The order of the levels of a Coulomb-plus-two-thirds-power potential for bottom–charm mesons

In the continuum in three dimensions, H = −0.4∇² + V(r), in GeV and GeV⁻¹, for a reduced mass of 1.25, with V(r) = −0.4/r + 0.4r^(2/3). A level's label starts with its number of radial nodes plus one. In what order do the lowest levels come, and how short a proof does each step have?

Bounds are rounded outwards (lower ones down, upper ones up), and each staircase's heights away from the curve that it bounds, sometimes with an extra margin. Gaps between levels come from the printed numbers.

At a fixed energy ε, w = √r times the radial function obeys w″ = Qw in the variable ln r, with Q = (ℓ + ½)² + 2.5r²(V − ε). By Sturm's theorem its zeros count the sector's levels below ε, and raising Q can only remove zeros. So a staircase above Q can prove that one level is below ε, and a staircase below Q that the next is above. The table lists consecutive levels from a validated integration, with the running number of states, not counting spin. It then gives the uncertified kinetic energy, the gap to the next level, between the middles of their intervals and relative to the lower one's kinetic energy, a separating ε, and the fewest steps found for the two staircases, with at most 60 each and round radii.

level | E between | states | ⟨T⟩ | gap | ε | steps
1s | 0.4905 and 0.4906 | 1 | 0.355 | 115% | 0.78 | 5 + 3
1p | 0.9001 and 0.9002 | 4 | 0.338 | 41% | 0.97 | 10 + 16
2s | 1.0384 and 1.0385 | 5 | 0.384 | 31% | 1.12 | 17 + 9
1d | 1.1576 and 1.1577 | 10 | 0.368 | 33% | 1.22 | 9 + 14
2p | 1.2801 and 1.2802 | 13 | 0.402 | 20% | 1.32 | 26 + 6
1f | 1.3623 and 1.3624 | 20 | 0.403 | 7.5% | – | none found
3s | 1.3926 and 1.3927 | 21 | 0.440 | 18% | 1.43 | 48 + 18
2d | 1.4705 and 1.4706 | 26 | 0.431 | 16% | 1.52 | 18 + 15
1g | 1.5377 and 1.5378 | 35 | 0.436 | – | – | –

Two of these pairs of staircases are written out below. On a step of height ±k², let a be k times its length in ln r. Then y = w′/w becomes k(y + k tanh a)/(k + y tanh a) for +k², and k(y − k tan a)/(k + y tan a) for −k². A finite first step starts w at y = k, and the last step adds a zero if it's entered with y < −k. A wall is an infinitely high step, which starts w at zero or ends the count. Each row gives the radius where a step ends, its height (proved in interval arithmetic), a, the new y and the zeros so far. The proof itself uses unrounded a and y.

For 1p < 0.97, Q = 2.25 − r − 2.425r² + r^(8/3), and a staircase above Q must give at least one zero:
r | height | a | y | zeros
0.72 | 2.26 | – | 1.503 | 0
1.1 | 0.69 | 0.3520 | 1.107 | 0
1.4 | −0.49 | 0.1688 | 0.7779 | 0
1.7 | −1.44 | 0.2330 | 0.4274 | 0
2.1 | −2.34 | 0.3232 | −0.07777 | 0
3.3 | −3.31 | 0.8223 | −2.135 | 0
3.9 | −0.84 | 0.1531 | −3.554 | 0
4.7 | 5.97 | 0.4559 | −6.620 | 0
6.2 | 32.57 | 1.581 | 20.96 | 1
∞ | wall | – | – | 1

For 2s > 0.97, Q = 0.25 − r − 2.425r² + r^(8/3), and a staircase below Q must give at most one zero:
r | height | a | y | zeros
0.083 | 0.15 | – | 0.3873 | 0
0.175 | 0.01 | 0.07459 | 0.3064 | 0
0.265 | −0.16 | 0.1660 | 0.2122 | 0
0.36 | −0.36 | 0.1838 | 0.09440 | 0
0.48 | −0.65 | 0.2319 | −0.09344 | 0
0.6 | −0.97 | 0.2198 | −0.3202 | 0
0.72 | −1.32 | 0.2095 | −0.6000 | 0
0.86 | −1.74 | 0.2344 | −1.026 | 0
1.05 | −2.34 | 0.3053 | −1.913 | 0
1.35 | −3.3 | 0.4565 | −5.812 | 0
3.5 | −6 | 2.334 | −0.9328 | 1
3.9 | −4.72 | 0.2351 | −1.620 | 1
4.4 | −2.85 | 0.2036 | −2.455 | 1
5 | 0.88 | 0.1199 | −3.407 | 1
5.8 | 7.72 | 0.4124 | −4.455 | 1
∞ | 21.46 | – | k ≈ 4.632 | 1

For 1d < 1.22, Q = 6.25 − r − 3.05r² + r^(8/3), and a staircase above Q must give at least one zero:
r | height | a | y | zeros
1.4 | 6.26 | – | 2.502 | 0
1.95 | 1.33 | 0.3821 | 1.632 | 0
2.4 | −1.36 | 0.2421 | 0.9986 | 0
2.9 | −3.39 | 0.3484 | 0.2755 | 0
4.4 | −5.19 | 0.9497 | −2.488 | 0
5.1 | −1.11 | 0.1555 | −4.213 | 0
5.9 | 7.84 | 0.4080 | −7.489 | 0
7.5 | 42.72 | 1.568 | 29.67 | 1
∞ | wall | – | – | 1

For 2p > 1.22, Q = 2.25 − r − 3.05r² + r^(8/3), and a staircase below Q must give at most one zero:
r | height | a | y | zeros
0.51 | 1.1 | – | 1.049 | 0
0.73 | 0.3 | 0.1964 | 0.8422 | 0
0.95 | −0.6 | 0.2040 | 0.5567 | 0
1.15 | −1.5 | 0.2340 | 0.2389 | 0
1.4 | −2.7 | 0.3232 | −0.2971 | 0
1.6 | −3.7 | 0.2569 | −0.8362 | 0
1.85 | −4.9 | 0.3214 | −1.799 | 0
2.25 | −6.8 | 0.5104 | −5.312 | 0
4.6 | −10.5 | 2.317 | −0.6526 | 1
5.2 | −8.4 | 0.3553 | −1.886 | 1
5.7 | −4.3 | 0.1904 | −2.771 | 1
6.4 | 1.1 | 0.1215 | −3.885 | 1
7.5 | 12.1 | 0.5517 | −4.867 | 1
∞ | 38.7 | – | k ≈ 6.221 | 1